Quantum Max Cut on a graph with 7 vertices and 13 edges

On 7 qubits, hᵢⱼ = (1 − SWAPᵢⱼ)/2 projects on a singlet. Bound the top eigenvalue λ of Σ hᵢⱼ over the 13 edges 1–2, 1–4, 2–3, 2–6, 2–7, 3–4, 3–5, 3–7, 4–5, 4–6, 5–6, 5–7, 6–7.

Bounds are rounded outwards (lower ones down, upper ones up). Percentages come from the printed bounds, and the share of λ that the matching achieves is rounded down.

Any state's score bounds λ from below. A maximum cut, {1,3,6,7} | {2,4,5}, misses 3–7, 4–5, 6–7, and scores 10/2 as a product state. Singlets on the matching 2–7, 3–5, 4–6 leave 1/4 on the other edges, and score 3 + 10/4 = 5.5.

From above, a star of d edges has Σh ≤ (d+1)/2, so the positive parts of 2⟨h⟩ − 1 form a fractional matching. Its dual, yᵢ + yⱼ ≥ 1 with y = 1/2 on every vertex, gives λ ≤ (13 + 3.5)/2 = 8.25.

Squares of Hermitian operators are nonnegative, and expand by h² = h and {hᵢⱼ, hᵢₖ} = (hᵢⱼ + hᵢₖ − hⱼₖ)/2. Images are under the 4 symmetries generated by (2 4)(5 7) and (3 6).
  (3 − 2(h₁₂ + h₁₄))² = 9 − 6(h₁₂ + h₁₄) − 2h₂₄, weight 16
  (9 − 4(h₁₂ + h₂₃ + h₂₆ + h₂₇))² = 81 − 32(h₁₂ + h₂₃ + h₂₆ + h₂₇) − 8(h₁₃ + h₁₆ + h₁₇ + h₃₆ + h₃₇ + h₆₇), weight 5, 2 images
  (8 − 3(h₂₃ + h₃₄) − 4(h₃₅ + h₃₇))² = 64 − 22.5(h₂₃ + h₃₄) − 28(h₃₅ + h₃₇) − 4.5h₂₄ − 6(h₂₅ + h₂₇ + h₄₅ + h₄₇) − 8h₅₇, weight 3, 2 images
  (3 − 2(h₂₃ + h₂₇ + h₃₇))² = 9 − 6(h₂₃ + h₂₇ + h₃₇), weight 5, 4 images
  (3 − 2(h₃₅ + h₃₇ + h₅₇))² = 9 − 6(h₃₅ + h₃₇ + h₅₇), weight 17, 2 images
The weighted sum is ≥ 0, with constant 16×9 + 2×5×81 + 2×3×64 + 4×5×9 + 2×17×9 = 1824. Dropping non-edges, each coefficient of −h should reach 256:
  1–2, 1–4: 16×6 + 5×32 = 256
  2–3, 2–6, 3–4, 4–6: 5×32 + 3×22.5 + 5×6 = 257.5
  2–7, 4–5: 5×32 + 2×3×6 + 2×5×6 = 256
  3–5, 3–7, 5–6, 6–7: 5×8 + 3×28 + 5×6 + 17×6 = 256
  5–7: 2×3×8 + 2×17×6 = 252, short by 4
Since h ≤ 1, λ ≤ (1824 + 4)/256 < 7.1407.

Diagonalization certifies 6.63412 ≤ λ ≤ 6.63413. Measured from the lower end, the stars are 24% off and these squares 7.6%. At level k of a hierarchy, a semidefinite program finds the best sum of squares of degree-k polynomials in Paulis or swaps:
  Pauli level 1 (10 moments): λ ≤ 9.0991, 37% off
  swap level 1 (47 moments): λ ≤ 6.7225, 1.3% off
  Pauli level 2 (47 moments): λ ≤ 6.6863, 0.79% off
  swap level 2 (81 moments, 0.5 s): λ ≤ 6.63413, <0.001% off

Uncertified ⟨h⟩ at swap level 1 (in brackets, the top eigenstate), for one edge of each symmetry class: 0.71 (0.63) on 1–2, 0.59 (0.64) on 2–3, 0.30 (0.38) on 2–7, 0.45 (0.28) on 3–5, 0.56 (0.93) on 5–7. The relaxation puts 7.665 on the 21 pairs within {1…7}, where a total spin ≥ 1/2 allows (7 − 1)(7 + 3)/8 = 7.5. That constraint alone gives 6.6527, closing 79% of the gap.

Total spin 7/2 scores 0. For each lower total spin S, the top eigenvalue, and its bound from swap level 1 with ⟨hS²⟩ = S(S+1)⟨h⟩ imposed:
  S = 5/2, irrep [6,1], dimension 7 − 1 = 6: x/2 ≈ 3.196, where x³ − 13x² + 51x − 56 = 0; bound 3.196
  S = 3/2, irrep [5,2], dimension 21 − 7 = 14: 5.372; bound 5.393
  S = 1/2, irrep [4,3], dimension 35 − 21 = 14: x/2 ≈ 6.634, where x⁴ − 41x³ + 622x² − 4139x + 10193 = 0; bound 6.649
Only S = 1/2 has a bound reaching λ.

By the printed squares alone, the matching achieves 5.5/7.1407 ≥ 77.0% of λ.